Building a superpotential for a Navarro–Frenk–White halo, one function at a time

In the continuum in three dimensions, H = −½∇² + V(r) (ħ = 1, unit mass), with V(r) = −50 ln(1 + r)/r. Bound the lowest level E with ℓ = 2 and with ℓ = 4 by factorizing H. Errors are relative to the binding energy.

Bounds are rounded outwards (lower ones down, upper ones up). Errors come from the printed numbers, unless stated otherwise.

For ℓ = 2 and any φ(r), let A = d/dr − 3/r + φ. On reduced radial functions H = ½A†A + L, where L = V + ½(φ′ + 6φ/r − φ²), so E ≥ inf L (Barta), as A†A ≥ 0. If the solution of Au = 0 has a finite norm and energy, it gives the upper bound ⟨L⟩. Maximizing inf L is a convex problem. Of 27 candidate terms, each step adds the one that does best and can be rounded and proved in interval arithmetic, with near ties going to the shorter formula. A few of the others, picked by rank, are compared with it, using unrounded and uncertified optima. The tables give each step's bounds, L at a few radii, and the time to round and prove the lower bound. Errors are measured from the middle of the node count's interval.

1. Alone, r/√(0.25 + r²) leaves an error of 1.7%. Using a constant instead would make it 1.6 times as large, and using r e^(−0.5r) instead would make it 1.8 times as large. With φ = 3.4r/√(0.25 + r²), L = −50 ln(1 + r)/r + 11.9/√(0.25 + r²) − 5.78r²/(0.25 + r²) − 1.7r²/(0.25 + r²)^(3/2) ≥ −29.86, tightest at r ≈ 1.0. Here u = r³ exp(−3.4√(0.25 + r²)).
2. Adding r/(25 + r²) removes 62% of the error. That gain would be 99% as large with r/√(25 + r²), under 1% with 1/√r and under 1% with a constant. With φ = 2.44r/√(0.25 + r²) + 24.2r/(25 + r²), L = −50 ln(1 + r)/r + 8.54/√(0.25 + r²) − 2.9768r²/(0.25 + r²) + 84.7/(25 + r²) − 1.22r²/(0.25 + r²)^(3/2) − 59.048r²/((25 + r²)√(0.25 + r²)) − 317.02r²/(25 + r²)² ≥ −29.55, tightest at r ≈ 0 and 1.1. Here u = r³ (25 + r²)^(−12.1) exp(−2.44√(0.25 + r²)).
3. Adding 1/r removes 66% of the error. That gain would be about as large with r e^(−25r²), 99% with a constant and 91% with r/√(0.04 + r²). With φ = 2r/√(0.25 + r²) + 31.49r/(25 + r²) + 0.002/r, L = 0.004998/r² − 50 ln(1 + r)/r + 6.996/√(0.25 + r²) − 2r²/(0.25 + r²) + 110.15202/(25 + r²) − r²/(0.25 + r²)^(3/2) − 62.98r²/((25 + r²)√(0.25 + r²)) − 527.30005r²/(25 + r²)² ≥ −29.424, tightest at r ≈ 0.95 and 2.8.
4. Adding r e^(−0.2r) removes 97% of the error. That gain would be 97% as large with r/(4 + r²). With φ = 1.03r/√(0.25 + r²) − 44.7r/(25 + r²) + 0.019/r + 4.605r e^(−0.2r), φ′ = 2.06/(1 + 4r²)^(3/2) + 44.7(5 + r)(r − 5)/(25 + r²)² − 0.019/r² + 0.921(5 − r)e^(−0.2r) and L ≥ −29.3611, tightest at r ≈ 0.81 and 1.4.
5. Adding r e^(−0.25r²) removes 84% of the error. That gain would be 97% as large with r e^(−2r). With φ = 0.81r/√(0.25 + r²) − 76.6r/(25 + r²) + 0.02494/r + 6.518r e^(−0.2r) − 0.18989r e^(−0.25r²), φ′ = 1.62/(1 + 4r²)^(3/2) + 76.6(5 + r)(r − 5)/(25 + r²)² − 0.02494/r² + 1.3036(5 − r)e^(−0.2r) + 0.094945(r² − 2)e^(−0.25r²) and L ≥ −29.35957, tightest at r ≈ 0.51 and 0.88.

A validated node count gives −29.3592790 < E < −29.3592788.
step | lower | error | upper | error | L(0.4) | L(0.74) | L(1.1) | L(1.4) | L(2) | time
1 | −29.86 | 1.7% | −29.296 | 0.22% | −26.77 | −29.38 | −29.83 | −29.40 | −27.91 | 30 ms
2 | −29.55 | 0.65% | −29.3501 | 0.031% | −27.93 | −29.21 | −29.54 | −29.49 | −29.22 | 90 ms
3 | −29.424 | 0.22% | −29.35879 | 0.0017% | −28.873 | −29.366 | −29.406 | −29.345 | −29.333 | 0.2 s
4 | −29.3611 | 0.0062% | −29.3592730 | 0.000020% | −29.3569 | −29.3607 | −29.3599 | −29.3609 | −29.3391 | 0.2 s
5 | −29.35957 | 0.00099% | −2.3 | 92% | −29.35643 | −29.35950 | −29.35955 | −29.35955 | −29.35933 | 0.3 s

Refitting without one term multiplies the final unrounded error by 32 (r/√(0.25 + r²)), 16 (r/(25 + r²)), 560 (1/r), 24 (r e^(−0.2r)) and 6.0 (r e^(−0.25r²)). At step 5 the dual optimum (uncertified), the lowest-energy distribution that these terms can't rule out, puts probabilities 0.09, 0.55 and 0.36 at r ≈ 0.495, 0.933 and 1.48. Its ⟨r⟩ ≈ 1.09 and ⟨V⟩ ≈ −34.1 compare with the true 1.09 and −34.2.

For ℓ = 4, L = V + ½(φ′ + 10φ/r − φ²).

1. Alone, r e^(−0.5r) leaves an error of 1.3%. Using r/√(0.25 + r²) instead would make it 1.3 times as large, and using a constant instead would make it 1.6 times as large. With φ = 4.6r e^(−0.5r), L = −50 ln(1 + r)/r + 25.3e^(−0.5r) − 1.15r e^(−0.5r) − 10.58r²e^(−r) ≥ −24.83, tightest at r ≈ 1.8.
2. Adding r e^(−0.25r²) removes 91% of the error. That gain would be 13% as large with 1/r. With φ = 6.76r e^(−0.5r) − 1.942r e^(−0.25r²), L = −50 ln(1 + r)/r + 37.18e^(−0.5r) − 1.69r e^(−0.5r) − 22.8488r²e^(−r) − 10.681e^(−0.25r²) + 0.4855r²e^(−0.25r²) + 13.12792r²e^(−0.25r(2 + r)) − 1.885682r²e^(−0.5r²) ≥ −24.542, tightest at r ≈ 1.4 and 2.3.
3. Adding r e^(−r²) removes 45% of the error. That gain would be 88% as large with r/(1 + r²). With φ = 6.6r e^(−0.5r) − 1.796r e^(−0.25r²) − 0.17r e^(−r²), φ′ = 3.3(2 − r)e^(−0.5r) + 0.898(r² − 2)e^(−0.25r²) + 0.17(2r² − 1)e^(−r²) and L ≥ −24.53, tightest at r ≈ 1.3 and 2.1.

A validated node count gives −24.5151 < E < −24.5150.
step | lower | error | upper | error | L(0.8) | L(1.2) | L(1.6) | L(2.1) | L(3) | time
1 | −24.83 | 1.3% | u ∉ L² | – | −23.44 | −24.31 | −24.79 | −24.64 | −22.97 | 0.3 s
2 | −24.542 | 0.11% | u ∉ L² | – | −24.205 | −24.518 | −24.534 | −24.534 | −24.253 | 50 ms
3 | −24.53 | 0.061% | u ∉ L² | – | −24.413 | −24.526 | −24.524 | −24.529 | −24.136 | 0.1 s

At step 2 the dual optimum (uncertified), the lowest-energy distribution that these terms can't rule out, puts probabilities 0.744 and 0.256 at r ≈ 1.42 and 2.31. Its ⟨r⟩ ≈ 1.65 and ⟨V⟩ ≈ −29.8 compare with the true 1.66 and −29.8.